Certifying the spin gap of benzimidazole in the extended Hubbard model

The molecule is C₇H₆N₂, with the SMILES c1ccc2[nH]cnc2c1. Its nine heavy atoms, numbered in that order, have one π orbital each, and the 10 bonds are 1–2–…–9, 1–9 and 4–8. The Hamiltonian is H = −t Σ hᵢⱼ + Σ εᵢnᵢ + U Σ nᵢ↑nᵢ↓ + V Σ (nᵢ − zᵢ)(nⱼ − zⱼ), where hᵢⱼ = Σσ (c†ᵢσ cⱼσ + h.c.) hops along a bond. Here t = 1, U = 3 and V = 1 on the bonds, so energies are in units of t. The site energy εᵢ is −3 on nitrogen 5, −0.5 on nitrogen 7, and 0 elsewhere. The core charge zᵢ is 2 on atom 5, and 1 elsewhere.

For 10 π electrons in this finite lattice model, E(S) is the lowest energy with total spin S. Which spin lies lowest, and by how much?

Bounds are rounded outwards (lower ones down, upper ones up). Gaps and percentages come from the rounded numbers.

The Hückel levels are −3.6550, −2.0306, −1.5230, −0.9082, −0.7209, 0.7790, 1.1032, 1.3346 and 2.1210, so 10 free electrons close a shell below a gap of 1.4999. Atom by atom, the frontier orbitals are (0.08, 0.45, 0.24, −0.27, −0.08, 0.45, 0.40, −0.36, −0.39) at −0.7209 and (0.09, 0.35, −0.36, −0.06, 0.18, −0.62, 0.30, 0.23, −0.42) at 0.7790. The table has the first four of the five possible spins.

S | multiplets | free electrons | E(S) ≤ (Lanczos vector)
0 | 5,292 | −17.68 | −11.392
1 | 7,560 | −16.18 | −10.247
2 | 2,700 | −14.16 | −8.759
3 | 315 | −11.31 | −6.853

The trial states suggest Δ = E(1) − E(0) ≈ 1.145, but a positive lower bound on Δ needs a lower bound on E(1) above −11.392. We minimize ⟨H⟩ over moments for which ⟨A†B⟩ is a positive semidefinite matrix, and verify the dual solution in interval arithmetic. The sector enters as ⟨A†Z⟩ = 0 for Z = Σnᵢ − 10 and the total Sᶻ − S and S⁺, which annihilate a multiplet's top state. Rung 0 draws A and B from 1, cᵢσ, nᵢ, nᵢ↑nᵢ↓, cᵢ↑cᵢ↓ and the spins Sᵢ, and each later rung adds a family, all together with adjoints, spin-rotated images and i ↔ j.

rung | added | moments | seconds | E(0) ≥ | E(1) ≥ | Δ ≥ | Δ ≤
0 | – | 270 and 495 | 0.3 | −14.914 | −13.480 | −2.088 | 4.667
1 | nᵢ↓cᵢ↑ on the 9 atoms | 378 and 711 | 0.5 | −13.423 | −12.288 | −0.896 | 3.176
2 | c†ᵢσ cⱼσ′ and cᵢσ cⱼσ′ on the 10 bonds | 889 and 2091 | 7.5 | −11.976 | −11.047 | 0.345 | 1.729
3 | Sᶻᵢcⱼ↑ + S⁻ᵢcⱼ↓ on the 10 bonds | 1297 and 2907 | 16 | −11.841 | −10.890 | 0.502 | 1.594
4 | nᵢcⱼ↑ on the 10 bonds | 1974 and 4287 | 38 | −11.627 | −10.672 | 0.720 | 1.380

Rung 2 is the first to prove Δ > 0, and the last bracket is 58% as wide as the expected gap. For the other spins, rung 1 without the condition on S⁺ gives E(S) ≥ −10.496 for all S ≥ 2. So the ground state is a singlet, and these bounds put every other spin at least 0.720 higher. The differences of each rung's two lower bounds, 1.135, 0.929, 0.951 and 0.955 from rung 1 on, are only estimates. At rung 2, a rotation-invariant mixture with only ⟨S²⟩ ≥ 2 has 889 moments and gives E(1) ≥ −11.772, a loss of 0.725. Keeping Sᶻ = 1 but dropping the condition on S⁺ gives −11.050, a loss of 0.003.

Some uncertified moments at rung 4, beside the trial states', are:

moment | S = 0, optimum | S = 0, trial | S = 1, optimum | S = 1, trial
⟨Sᶻ₁⟩ | 0.000 | 0.000 | 0.080 | 0.019
⟨Sᶻ₂⟩ | 0.000 | 0.000 | 0.113 | 0.134
⟨Sᶻ₃⟩ | 0.000 | 0.000 | 0.150 | 0.191
⟨Sᶻ₄⟩ | 0.000 | 0.000 | 0.073 | 0.015
⟨Sᶻ₅⟩ | 0.000 | 0.000 | 0.060 | 0.039
⟨Sᶻ₆⟩ | 0.000 | 0.000 | 0.183 | 0.213
⟨Sᶻ₇⟩ | 0.000 | 0.000 | 0.113 | 0.109
⟨Sᶻ₈⟩ | 0.000 | 0.000 | 0.042 | 0.025
⟨h₁₂⟩ | 1.162 | 1.153 | 1.167 | 1.306
⟨h₁₉⟩ | 1.315 | 1.358 | 1.020 | 0.977
⟨h₂₃⟩ | 1.300 | 1.348 | 0.983 | 0.774
⟨h₃₄⟩ | 1.120 | 1.102 | 1.037 | 1.096
⟨h₄₅⟩ | 0.790 | 0.771 | 0.780 | 0.734
⟨h₄₈⟩ | 1.060 | 1.121 | 0.919 | 1.010
⟨h₅₆⟩ | 0.916 | 0.904 | 0.841 | 0.848
⟨h₆₇⟩ | 1.455 | 1.501 | 1.007 | 0.934
electrons per orbital at −0.9082 | 1.888 | 1.919 | 1.625 | 1.703
electrons per orbital at −0.7209 | 1.853 | 1.903 | 1.401 | 1.286
electrons per orbital at 0.7790 | 0.161 | 0.110 | 0.706 | 0.811
electrons per orbital at 1.1032 | 0.118 | 0.088 | 0.300 | 0.216

For other values of V the first rungs give these lower bounds on Δ.

V | E(0) ≤ | E(1) ≤ | difference | rung 1 | rung 2
0 | −10.090 | −9.181 | 0.909 | 0.169 | 0.325
0.375 | −10.513 | −9.535 | 0.978 | −0.180 | 0.335
0.75 | −11.008 | −9.940 | 1.068 | −0.586 | 0.341
1.5 | −12.380 | −11.001 | 1.379 | −1.717 | 0.350
3 | −20.418 | −18.926 | 1.492 | −2.562 | 1.055